2 + 1 + 3 unequal charges on the sphere S² with the long-range repulsion −r

6 classical particles lie on the unit sphere in ℝ³: 2 of kind A with charge q = 1, 1 of kind B with charge q = 2 and 3 of kind C with charge q = 3. A pair at chord distance r has the energy qq′ times −r. Enclose the lowest total energy E₀.

Bounds are rounded outwards (lower ones down, upper ones up). Unless stated otherwise, gaps come from the printed bounds.

With t = x·y = 1 − r²/2, two unit charges have f(t) = −(2 − 2t)^(1/2). The zonal polynomials of S² are P₁ = t, P₂ = (3t² − 1)/2, P₃ = (5t³ − 3t)/2, P₄ = (35t⁴ − 30t² + 3)/8, … By the addition theorem, Σ_ij z_i z_j P_k(t_ij) ≥ 0 for any weights z.

First take z = q. Then any h = Σ c_k P_k ≤ f with c₁, c₂, … ≥ 0 gives E₀ ≥ [169c₀ − 33h(1)]/2, as Σq = 13 and Σq² = 33. That is the Delsarte–Yudin problem for M = 169/33 ≈ 5.121 equal particles. If their low multipoles vanished, a particle's partners would have Σ t^j = M⟨t^j⟩ − 1, with the uniform average ⟨t^j⟩, that is −1, 0.7071, −1, … The best h of degree m touches f at the nodes t of their Gauss or Radau rule, with weights w, and proves 16.5 Σ w f. The table uses the unrounded t and w.
m | t (w) | f(t) | lower bound
1 | −0.243 (4.12) | −1.576 | −107.21
2 | −1 (0.68), −0.094 (3.44) | −2.000, −1.479 | −106.395

A single h touches f at the same t for all pairs, whatever their charges. Instead give pairs of the kinds a and b their own h_ab = c_ab + Σ G_k[a, b] P_k ≤ f. If the matrices G_k are positive semidefinite, each multipole term T_k = ½ Σ_ij q_i q_j G_k[a_i, a_j] P_k(t_ij) is nonnegative, and E is a constant plus Σ_pairs qq′(f − h_ab) + Σ T_k. A certificate of degree 2, checked in interval arithmetic, is
h_AA = −1.36904 + 0.7708 P₁ + 0.1357 P₂
h_AB = −1.36611 + 0.7474 P₁ + 0.1135 P₂
h_AC = −1.37071 + 0.7174 P₁ + 0.0881 P₂
h_BC = −1.37792 + 0.6958 P₁ + 0.0737 P₂
h_CC = −1.39132 + 0.6679 P₁ + 0.0572 P₂
The lone B has no pair of its own, and G_k[B, B] = 0.725, 0.095. The G_k pass an exact positivity test, with determinants 2.0×10⁻⁸, 7.0×10⁻¹². The constant is qq′c_ab for each pair, less ½q² Σ_k G_k[a, a] for each particle:
E₀ ≥ 1 × (−1.36904) + 4 × (−1.36611) + 18 × (−1.37071) + 18 × (−1.37792) + 27 × (−1.39132) − 1 × 0.9065 − 2 × 0.82 − 13.5 × 0.7251 = −106.20981.

Semidefinite programs give the best certificates. The middle columns are the dual optimum's nearest shell with at least 0.05 partners, as t (partners), and are uncertified.
degree | A around A | A around B | A around C | B around C | C around C | lower bound | seconds
1 | 0.072 (1) | −0.013 (2) | −0.128 (2) | −0.231 (1) | −0.371 (2) | −107.060 | 0.1
2 | 0.451 (1) | 0.316 (1.45) | 0.09 (1.54) | −0.106 (0.87) | −0.366 (2) | −106.2081 | 0.2
3 | 0.581 (0.82) | 0.321 (1.82) | 0.058 (1.49) | −0.128 (0.82) | −0.327 (2) | −106.1939 | 0.2
6 | 0.571 (0.78) | 0.298 (1.61) | 0.107 (1.44) | −0.111 (0.85) | −0.342 (1.98) | −106.1776 | 0.4
12 | 0.571 (0.78) | 0.298 (1.61) | 0.107 (1.44) | −0.111 (0.85) | −0.342 (1.98) | −106.1776 | 0.7

The best of 800 numerical descents (point group Cs) has its nearest pairs in these ranges (up to four in a row).
pairs | t (partners) | energy of all such pairs
A around A | 0.32 (1) | −1.16870
A around B | 0.4 (2) | −4.38174
A around C | 0.16 (0.67), 0.01 (0.67), −0.93 (0.67) | −27.99000
B around C | −0.12 (0.67), −0.76 (0.33) | −29.17466
C around C | −0.29 to −0.3 (2) | −43.43288
So −106.1776 ≤ E₀ ≤ −106.1479. Relative to the correlation energy (the 15.48 saved over random positions), the gap is 1.6% with a single h of degree 2, and with matrices 5.9% at degree 1, 0.39% at 2, 0.30% at 3, 0.19% at 6 and 0.19% at 12.

From unrounded values, the last gap comes from T₄ (25%), f − h on BC pairs (14%), T₅ (13%), T₃ (12%) and other terms, each no larger (36% in all). In the degree-12 certificate, the top eigenvectors of G₁, G₂, …, times the charges, weight a C 2.78, 1.84, 0.3 times as much as an A, against the charge ratio 3.